O(8) quantum rotors on the hyperkagome lattice

Each site of the infinite hyperkagome lattice (corner-sharing triangles in three dimensions) has a unit vector n with 8 components, whose squared angular momentum L² has levels l(l + 6). A site has 4 neighbours.
H = ½ Σ L_i² − 2 Σ_⟨ij⟩ n_i·n_j.
Bound the ground-state energy per site, e.

Bounds are rounded outwards (lower ones down, upper ones up). Gaps come from the printed bounds.

Write the coupling as −4n·γn, where the matrix γ has 1/4 on bonds. Then −1 ≤ γ ≤ 1, and dropping L² gives e ≥ −4. Next give each bond the share |γ_ij| of its ends' kinetic energy. Its ground state is rotation invariant, and there it is |γ_ij| times the pendulum L² − 8 cos θ, with cos θ = n_i·n_j, which is tridiagonal on the zonal harmonics C_l, since cos θ C_l = ((l + 6)C_(l+1) + l C_(l−1))/(2l + 6). Its off-diagonal entries are negative, so putting any positive numbers in place of the C_l bounds it by the least ratio of a row's value to its C_l. Successive ratios C_l/C_(l−1) = 0.135, 0.0963, 0.0723, 0.0647, 1, 1, … give at least −1.082. The shares add up to ½ per site, so e ≥ −0.541.

Completing a square gives L_i² ≥ div F_i − F_i² for any tangent field F_i. For a matrix B = b(γ), let F_i be the part of (Bn)_i tangent to the sphere, and s = n_i·(Bn)_i. Then L_i² ≥ 7(B_ii − s) + s² − (Bn)_i², and s² − 7s ≥ −49/4. What is left of H is a quadratic form in unit vectors, which its extreme eigenvalue bounds, so
e ≥ (7/2) tr b − 49/8 − ½ max(b² + 8γ),
with the trace taken per site and the maximum over −1 ≤ γ ≤ 1. Closed walks give tr γ² = 4/4² = 1/4, tr γ³ = 4/4³ = 1/16, tr γ⁴ = 28/4⁴, tr γ⁵ = 60/4⁵ and tr γ⁶ = 260/4⁶, while tr γ = 0.
b = 3.8 − 1.05γ has tr b = 3.8 and b² + 8γ = 14.44 + 0.02γ + 1.1025γ² ≤ 15.563, so e ≥ −0.607.
b = 3.71 − 1.11γ − 0.19γ² has tr b = 3.6625 and b² + 8γ = 13.7641 − 0.2362γ − 0.1777γ² + 0.4218γ³ + 0.0361γ⁴ ≤ 13.809, so e ≥ −0.211.
b = 3.69 − 1.09γ − 0.18γ² − 0.05γ³ has tr b ≈ 3.64188 and b² + 8γ = 13.6161 − 0.0442γ − 0.1403γ² + 0.0234γ³ + 0.1414γ⁴ + 0.018γ⁵ + 0.0025γ⁶ ≤ 13.623, so e ≥ −0.190.
The spherical model's b = √(13.37 − 8γ) has tr b ≥ 3.60972 by Gauss quadrature, so e ≥ −0.176.

From above, independent rotors with |ψ|² = exp(κ cos θ) have ⟨cos θ⟩ = m(κ) = I₄(κ)/I₃(κ) and energy (7/8)κm − 4m². No κ that was tried goes below 0. Let h = 8γn. The Jastrow state |ψ|² = exp(½β Σ n·h) has, by parts, the energy ((7/8)β − ½)⟨n·h⟩. Take β = 0.27. Given the neighbours, n·h has the mean |h|m(β|h|). As m(x)/x falls, |h| ≤ 8, and ⟨h²⟩ ≥ 16 by Griffiths' inequality, ⟨n·h⟩ ≥ 2m(2.16) ≥ 0.5112, and e ≤ −0.134. Let |ψ|² be the distribution of the directions of Gaussian vectors, each component with covariance R = (8 + 7.8 − 8γ)^(−1/2). Their correlation ρ ≥ 0.07345 across bonds gives ⟨n_i·n_j⟩ = (1225π/4096)ρ ₂F₁(½, ½; 5; ρ²) ≥ 0.06902. The kinetic energy is ⅛ of the Fisher information under rotations, which forgetting the lengths can't raise. So it is at most 7(R_ii (R⁻¹)_ii − 1) ≤ 0.1418, and e ≤ 0.1418 − 4 × 0.06902 ≤ −0.134.

The table collects the lower bounds, by the degree of b. Gaps to −0.134 are relative to the best trial state's |e|, 0.134.
method | e ≥ | gap | seconds
single bonds | −0.541 | 304% | –
degree 1 | −0.607 | 353% | 0.008
degree 2 | −0.211 | 57% | 0.01
degree 3 | −0.190 | 42% | 0.01
degree 5 | −0.177 | 32% | 0.02
degree 8 | −0.176 | 31% | 0.03
square root | −0.176 | 31% | 0.1
So −0.176 ≤ e ≤ −0.134. Second-order perturbation theory gives −(2 × 4)/56 ≈ −0.143, which isn't excluded. Spin waves give −4 + 7/2 × 2.699 ≈ 5.45, above a trial state.

With the coupling scaled, and the better lower bound's gap relative to the size of the upper bound:
factor | e ≥ (bonds) | e ≥ (square root) | e ≤ | state | gap
1/8 | −0.00896 | −0.00259 | −0.00222 | Jastrow | 17%
1/4 | −0.03560 | −0.01042 | −0.00889 | Jastrow | 17%
1/2 | −0.1408 | −0.0425 | −0.0351 | Jastrow | 21%
2 | −1.922 | −0.744 | −0.566 | Gaussian | 31%
4 | −5.97 | −3.24 | −2.47 | Gaussian | 31%
16 | −40.12 | −32.34 | −30.15 | product | 7.3%